4 to 21 fermions held together by gravity in two dimensions

N identical fermions move in the two-dimensional continuum at zero total momentum, with H = Σpᵢ²/2m + Σv(rᵢⱼ) over all pairs and v(r) = −1/r. Units are ħ = m = 1. All have the same spin. Bound the bottom E of the spectrum for N = 4, 7 and 21.

Bounds are rounded outwards (lower ones down, upper ones up), with each boson energy in the summary rounded up. Gaps come from the printed numbers.

Pairs. At zero total momentum H is the sum over pairs of ap² + v with a = 2/N (Hall–Post), so an even pair is above that operator's lowest even level, and an odd pair above its lowest odd one (0 if there is none). Here every pair is odd.
Stars. H is also half the sum, over each choice of a central particle, of the others moving independently around it in ap² + v with a = 1/(N − 1) (Lévy-Leblond). They must fill its levels by Pauli's rule. Let Fₙ be the sum of the lowest n states; labels such as 1p count the levels within a partial wave. A spin state with n particles then contributes [(N − n)Fₙ + nFₙ₋₁]/2.
Upper bounds come from determinants of oscillator orbitals, the lowest being exp(−r²/2s), filled in the order x, y, xx, xy, …. With Q quanta, their internal kinetic energy is (Q + (N − 1))/2s, and their potential energy is a sum of Talmi integrals Iₖ, the means of v in the densities r²ᵏ exp(−r²/2s). As v is concave in r², any tangent α + λr² lies above it, and that solvable problem bounds E from the same side (envelope theory).

N = 4. At a = 1/2 the even and odd levels are −2 and −2/9. So E ≥ 6 × (−2/9) ≥ −1.34. At a = 1/3 the lowest states are at or above −3 (1s) and −1/3 (2s, 1p ×2), so E ≥ 2 F₃ = 2 × (−11/3) ≥ −7.34. The determinant has Q = 4 and ⟨H⟩ = 3.5/s + (25/4)I₁ − (5/2)I₂ + (9/4)I₃. At s = 3.73, I₀, I₁, … ≈ −0.6489, −0.3245, −0.2434, −0.2028, so ⟨H⟩ ≈ 0.938 − 1.876 and E ≤ −0.93. The tangent at r = 5.45 has α ≈ −0.2752 and λ ≈ 0.003089, so E ≤ 6α + 7√(8λ) ≤ −0.55.

N = 7. At a = 2/7 the even and odd levels are −7/2 and −7/18. So E ≥ 21 × (−7/18) ≥ −8.17. At a = 1/6 the lowest states are at or above −6 (1s), −2/3 (2s, 1p ×2) and −6/25 (3s, 2p ×2), so E ≥ 3.5 F₆ = 3.5 × (−212/25) ≥ −29.68. The determinant has Q = 11 and ⟨H⟩ = 8.5/s + (173/8)I₁ − (39/2)I₂ + (207/8)I₃ − (53/4)I₄ + (25/4)I₅. At s = 2.04, I₀, I₁, … ≈ −0.8775, −0.4387, −0.3291, −0.2742, −0.2399, −0.2159, so ⟨H⟩ ≈ 4.17 − 8.34 and E ≤ −4.17. The tangent at r = 4.58 has α ≈ −0.3275 and λ ≈ 0.005204, so E ≤ 21α + 17√(14λ) ≤ −2.28.

N = 21. At a = 2/21 the even and odd levels are −21/2 and −7/6. So E ≥ 210 × (−7/6) ≥ −245. At a = 1/20 the lowest states are at or above −20 (1s), −20/9 (2s, 1p ×2), −4/5 (3s, 2p ×2, 1d ×2), −20/49 (4s, 3p ×2, 2d ×2, 1f ×2) and −20/81 (5s, 4p ×2, 3d ×2), so E ≥ 10.5 F₂₀ = 10.5 × (−19568/567) ≥ −363. The determinant has Q = 70 and ⟨H⟩ ≈ 45/s − 100.9/√s. At s = 0.795, ⟨H⟩ ≈ 57 − 113 and E ≤ −56. The tangent at r = 3.86 has α ≈ −0.3886 and λ ≈ 0.008694, so E ≤ 210α + 90√(42λ) ≤ −27.

Summary. The first bound puts every pair in the even level. The gap is between the best lower bound and the upper one, relative to the size of the lower bound.
N | no Pauli rule | parity | stars | upper bound | gap
4 | −12.00 | −1.34 | −7.34 | −0.93 | 31% (parity)
7 | −73.50 | −8.17 | −29.68 | −4.17 | 49% (parity)
21 | −2205 | −245 | −363 | −56 | 77% (parity)
Subtracting the energy of a Gaussian state of as many bosons proves that antisymmetry costs at least −1.34 + 9.42 = 8.08 for N = 4, −8.17 + 57.72 = 49.55 for N = 7 and −245 + 1731 = 1486 for N = 21.